Three-index conditions on a few orbitals: triplet MnCH, (10e, 9o)

The model geometry, chosen for the triplet, is linear, with these bond lengths in Å: Mn–C 1.63; C–H 1.11. H is the Coulomb Hamiltonian of 10 electrons in the 9 natural orbitals of a ³A₂ CASSCF/cc-pVDZ solution, with 11 inner orbitals (7 a₁, 2 b₁, 2 b₂) kept full. This finite model is defined by its integrals in double precision, and its lower bounds say nothing about the continuum.

Orbitals (C2v labels; main atomic weights):
1 (a₁): σ(Mn–C); C 2p 34%, C 2s 33%, Mn 4s 29%
2 (a₁): σ on Mn; Mn 3d 62%, Mn 4s 30%
3 (b₁), 4 (b₂): π(Mn–C); Mn 3d 55%, C 2p 44%
5 (a₁), 6 (a₂): Mn 3dδ
7 (b₁), 8 (b₂): π*(Mn–C); C 2p 53%, Mn 3d 45%
9 (a₁): σ*(Mn–C); Mn 4s 37%, Mn 3d 36%

The determinant Φ with occupations |222211000⟩ and unpaired spins up lies at −1187.8696 hartree. E is H's lowest triplet eigenvalue, in millihartree (mEh) from there, and −E will be called the correlation energy. On which orbitals must T1 and T2′ be imposed to mend the DQG lower bound?

Energy bounds are rounded outwards (lower ones down, upper ones up). The gaps and percentages that follow come from the printed numbers.

⟨H⟩ is linear in the one- and two-electron density matrices (the moments), so its minimum under conditions that every state obeys is a lower bound, here certified in interval arithmetic. The minimizing moments are called the optimum. With annihilators a, occupations n = a†a and their total N, ⟨B†B⟩ ≥ 0 for any linear combination B of monomials aa (D), a†a† (Q) or a†a (G). For aaa (T1) or a†aa (T2), the three-electron terms cancel in ⟨B†B + BB†⟩ ≥ 0. T2′ is ⟨B†B + CC†⟩ ≥ 0, where C is of type a†aa and B adds single annihilators to it. The moments are averaged over the triplet (Ψ's below, too), and obey the sum rules ⟨S²⟩ = 2 and ⟨X(N − 10)⟩ = 0 for X = 1 or a†a.

Full CI (1,904 ³A₂ functions) gives a state Ψ with the leading weights |222211000⟩ 0.571, |221211100⟩ 0.063, |222111010⟩ 0.063, |220211200⟩ 0.046, |222011020⟩ 0.046, |221111110⟩ 0.041 and occupations 1.985, 1.827, 1.684, 1.684, 1.000, 1.000, 0.317, 0.317, 0.186. With such a weight, Φ may lie well above the Hartree–Fock determinant, which would make relative gaps look smaller. Ψ proves E ≤ −311.46 and is numerically exact, so a lower bound's gap to that is its own slack. DQG gives E ≥ −363.4 in 0.2 s, a gap of 51.94 mEh, or 17% of the correlation energy.

Restricted to k orbitals, T1 and T2′ are matrices with one row for each operator, or k(2k² − k + 1) spin-adapted rows. The DQG optimum, with (uncertified) occupations 1.956, 1.786, 1.714, 1.714, 1.001, 1.001, 0.321, 0.321, 0.187, violates them by over 10⁻⁵ on 16 of the 36 pairs, 78 of the 84 triples and 126 of the 126 quadruples of orbitals. An eigenvalue is the least value of a condition's mean square over B with coefficients of norm 1. Each line below adds the conditions on one of the most violated sets to DQG, or on all sets of a size at once, as separate matrices.
orbitals | rows | lowest eigenvalue | E ≥ | DQG gap closed
{3,7} | 14 | −0.0067 | −363.4 | 0%
{4,8} | 14 | −0.0067 | −363.4 | 0%
{2,5,9} | 48 | −0.046 | −361.3 | 4.0%
{2,6,9} | 48 | −0.046 | −361.3 | 4.0%
{3,5,7} | 48 | −0.038 | −362.1 | 2.5%
{1,2,5,9} | 116 | −0.048 | −359.3 | 7.9%
{1,2,6,9} | 116 | −0.048 | −359.3 | 7.9%
{2,5,7,9} | 116 | −0.046 | −360.9 | 4.8%
{2,5,8,9} | 116 | −0.046 | −360.9 | 4.8%
all pairs | 504 | – | −363.2 | 0.4%
all triples | 4032 | – | −353.2 | 20%

Now grow the best of those quadruples, 1 [σ(Mn–C)], 2 [σ on Mn], 6 [Mn 3dδ] and 9 [σ*(Mn–C)], by adding each time the orbital that exposes the lowest eigenvalue. The DQG optimum violates T1 on the set. For B = a₉↑a₂↑a₁↑ (braces are anticommutators), {B†, B} = n₁↑n₂↑n₉↑ + (1−n₁↑)(1−n₂↑)(1−n₉↑) = 1 − n₁↑ − n₂↑ − n₉↑ + n₁↑n₂↑ + n₁↑n₉↑ + n₂↑n₉↑ has the mean 0.023 in Ψ, but −0.010 in that optimum.
The DQG optimum violates T2′ on the set. Take B₁ = a†₆↓a₉↑a₆↑ and B₂ = a†₉↓a₉↑a₂↑.
rounded mean of | Ψ | DQG
{B₁†, B₁} = n₆↑(1−n₆↓)n₉↑ + (1−n₆↑)n₆↓(1−n₉↑) = n₆↓ − n₆↑n₆↓ + n₆↑n₉↑ − n₆↓n₉↑ | 0.490 | 0.503
{B₂†, B₂} = n₂↑n₉↑(1−n₉↓) + (1−n₂↑)(1−n₉↑)n₉↓ | 0.046 | 0.000
{B₁†, B₂} = −[n₉↑ + (1−n₉↑)]a†₆↑a†₉↓a₆↓a₂↑ = −a†₆↑a†₉↓a₆↓a₂↑ | 0.087 | 0.085
In the last column B₂ has a mean square of about zero, which by Cauchy–Schwarz leaves no room for such a cross term. For B = B₁ − 4B₂, ⟨B†B + BB†⟩ = 0.503 + 16×0.000 − 8×0.085 = −0.177, against 0.530 in Ψ. With 116 rows on {1,2,6,9} (0.3 s), E ≥ −359.3: 7.9% of the DQG gap is closed.

Adding orbital 3, 4, 5, 7 or 8 would expose an eigenvalue of −0.0030, −0.0030, −0.044, −0.0059 or −0.0059, so 5 [Mn 3dδ] is next. The previous optimum violates T1 on the enlarged set. Take B₁ = a₉↓a₉↑a₅↑, B₂ = a₅↑a₂↓a₂↑ and B₃ = a₉↑a₅↓a₂↑.
rounded mean of | Ψ | optimum
{B₁†, B₁} = n₅↑n₉↑n₉↓ + (1−n₅↑)(1−n₉↑)(1−n₉↓) = 1 − n₅↑ − n₉↑ − n₉↓ + n₅↑n₉↑ + n₅↑n₉↓ + n₉↑n₉↓ | 0.453 | 0.471
{B₂†, B₂} = n₂↑n₂↓n₅↑ + (1−n₂↑)(1−n₂↓)(1−n₅↑) | 0.454 | 0.454
{B₃†, B₃} = n₂↑n₅↓n₉↑ + (1−n₂↑)(1−n₅↓)(1−n₉↑) | 0.033 | 0.016
{B₁†, B₂} = [n₅↑ + (1−n₅↑)]a†₉↑a†₉↓a₂↓a₂↑ = a†₉↑a†₉↓a₂↓a₂↑ | −0.181 | −0.197
{B₁†, B₃} = −[n₉↑ + (1−n₉↑)]a†₅↑a†₉↓a₅↓a₂↑ = −a†₅↑a†₉↓a₅↓a₂↑ | 0.087 | 0.090
{B₂†, B₃} = [n₂↑ + (1−n₂↑)]a†₂↓a†₅↑a₉↑a₅↓ = a†₂↓a†₅↑a₉↑a₅↓ | −0.087 | −0.090
For B = B₁ − B₂ − 6B₃, the last column gives ⟨B†B + BB†⟩ = 0.471 + 0.454 + 36×0.016 + 2×0.197 − 12×0.090 − 12×0.090 = −0.265, against 0.369 in Ψ.
The previous optimum violates T2′ on the enlarged set. For B = a†₉↓a₅↓a₅↑, {B†, B} = n₅↑n₅↓(1−n₉↓) + (1−n₅↑)(1−n₅↓)n₉↓ = n₉↓ + n₅↑n₅↓ − n₅↑n₉↓ − n₅↓n₉↓ has the mean 0.001 in Ψ, but −0.003 in that optimum. With 230 rows on {1,2,5,6,9} (0.7 s), E ≥ −357.0: 12% of the DQG gap is closed.

Adding orbital 3, 4, 7 or 8 would expose an eigenvalue of −0.011, −0.011, −0.014 or −0.014, so 7 [π*(Mn–C)] is next. The previous optimum violates T1 on the enlarged set. For B = a₇↑a₅↓a₅↑, {B†, B} = n₅↑n₅↓n₇↑ + (1−n₅↑)(1−n₅↓)(1−n₇↑) = 1 − n₅↑ − n₅↓ − n₇↑ + n₅↑n₅↓ + n₅↑n₇↑ + n₅↓n₇↑ has the mean 0.0007 in Ψ, but −0.0010 in that optimum.
The previous optimum violates T2′ on the enlarged set. Take B₁ = a†₇↓a₇↑a₅↓ and B₂ = a†₂↓a₅↓a₅↑.
rounded mean of | Ψ | optimum
{B₁†, B₁} = n₅↓n₇↑(1−n₇↓) + (1−n₅↓)(1−n₇↑)n₇↓ = n₇↓ + n₅↓n₇↑ − n₅↓n₇↓ − n₇↑n₇↓ | 0.0893 | 0.0597
{B₂†, B₂} = (1−n₂↓)n₅↑n₅↓ + n₂↓(1−n₅↑)(1−n₅↓) | 0.0009 | 0.0005
{B₁†, B₂} = −[n₅↓ + (1−n₅↓)]a†₂↓a†₇↑a₇↓a₅↑ = −a†₂↓a†₇↑a₇↓a₅↑ | 0.0018 | 0.0130
In the last column the cross term's size exceeds the Cauchy–Schwarz limit √(0.0597×0.0005) = 0.0055. For B = B₁ − 3B₂, ⟨B†B + BB†⟩ = 0.0597 + 9×0.0005 − 6×0.0130 = −0.0138, against 0.0866 in Ψ. With 402 rows on {1,2,5,6,7,9} (0.9 s), E ≥ −356.3: 14% of the DQG gap is closed.

Adding orbital 3, 4 or 8 would expose an eigenvalue of −0.049, −0.025 or −0.027, so 3 [π(Mn–C)] is next. With 644 rows on {1,2,3,5,6,7,9} (1.3 s), E ≥ −349.3: 27% of the DQG gap is closed.

Adding orbital 4 or 8 would expose an eigenvalue of −0.049 or −0.052, so 8 [π*(Mn–C)] is next. With 968 rows on {1,2,3,5,6,7,8,9} (1.8 s), E ≥ −343.1: 39% of the DQG gap is closed.

Orbital 4 [π(Mn–C)] comes last. With 1,386 rows on {1,2,3,4,5,6,7,8,9} (3.7 s), E ≥ −319.44: 85% of the DQG gap is closed, and 7.98 mEh (2.6% of the correlation energy) is left.